A one-dimensional cluster ABC with contact forces

The real line holds one particle A of mass 1, one particle B of mass 5 and one particle C of mass 2. H = Σpᵢ²/2mᵢ + Σgᵢⱼδ(xᵢ − xⱼ) over three pairs (ħ = 1), where g(AB) = 0, g(AC) = −1 and g(BC) = −2. Is ABC stable, and where is the bottom E of its spectrum?

Decimal bounds, including those on the margin of stability, are rounded outwards (lower ones down, upper ones up). Percentages come from the printed bounds.

A pair of reduced mass μ has the cusp exp(−κ|x|), with κ = −μg: κ(AB) = 0 × 5/6 = 0, κ(AC) = 1 × 2/3 = 2/3 and κ(BC) = 2 × 10/7 = 20/7. So AC is bound at −½ × 2/3 × 1 = −1/3 and BC is bound at −½ × 20/7 × 2 = −20/7.

Hall–Post: the internal kinetic energy is the sum of the pairs' relative ones with weights (mᵢ + mⱼ)/8, and each weight divides that pair's energy. That gives E ≥ −(1/3)/(3/8) − (20/7)/(7/8) = −1832/441 ≥ −4.1542.

Barta: E is at least the least Hψ/ψ of any positive ψ. The product ψ of the three cusps cancels every δ, and decays in each gap at the rate a = Σκ of the pairs spanning it. With vᵢ = −∂ᵢ ln ψ/mᵢ, the three orderings up to reflection have
ordering | a | v | Hψ/ψ = −Σ½mv² | probability
ABC | 2/3, 74/21 | −2/3, −4/7, 37/21 | −2/9 − 40/49 − 1369/441 = −29/7 | 15/37
ACB | 2/3, 20/7 | −2/3, −23/21, 4/7 | −2/9 − 529/441 − 40/49 = −47/21 | 1/2
BAC | 20/7, 74/21 | −4/7, −2/3, 37/21 | −40/49 − 2/9 − 1369/441 = −29/7 | 7/74
The least value, in ABC and BAC, proves E ≥ −29/7 ≥ −4.1429. The probabilities go as 1/Πa, and averaging gives E ≤ −67/21 ≤ −3.1904.

The v need not be a gradient. Squaring ∂ᵢ + mᵢvᵢ proves E ≥ −max Σ½mv² whenever the separation speeds of two neighbours, before and after their exchange, add up to at least −2g: 0 for AB, 2 for AC and 4 for BC. The optimum rounds to this, with v reversed and negated in mirror images.
ordering | v | Σ½mv²
ABC | −0.7, −0.49, 1.56 | 3.27885
ACB | −0.99, −1.25, 0.7 | 3.27755
BAC | −0.49, −0.7, 1.56 | 3.27885
In ABC, for instance, AB has 0.21 − 0.21 = 0 with BAC and BC has 2.05 + 1.95 = 4 with ACB. Hence E ≥ −3.27885.

For an upper bound, let the rate in a gap depend freely on the two groups that it separates: a = 0.79 for A–BC, 3.1 for B–AC and 3.3 for C–AB.
ordering | probability, rounded to sum to 1 | v | Σ½mv² | contacts Σga
ABC | 0.4311 | −0.79, −0.502, 1.65 | 3.665 | −6.6
ACB | 0.4590 | −0.79, −1.155, 0.62 | 2.607 | −0.79 − 6.2 = −6.99
BAC | 0.1099 | −0.62, −0.2, 1.65 | 3.704 | −3.3
The unrounded entries give E ≤ −3.2329, and sums of 3, 8 and 24 such functions give −3.2419, −3.2495 and −3.2506 (0.62 s).

Against E ≤ −3.2506, relative gaps are 28% for Hall–Post, 27% for Barta and 0.85% for the unrounded v, whose bound is −3.2783 (8 ms). Uncertified, the optimum's multipliers (and the trial state) give probability 0.459 (0.447) to ABC, 0.411 (0.439) to ACB and 0.130 (0.114) to BAC, while ⟨δ⟩ is 0.64 (0.67) for AB, 0.82 (0.76) for AC and 2.87 (2.87) for BC.

Thresholds are −20/7 for A + BC, −1/3 for B + AC and 0 for C + AB. So ABC is stable, by at least 0.3934 and at most 0.4212, against A + BC.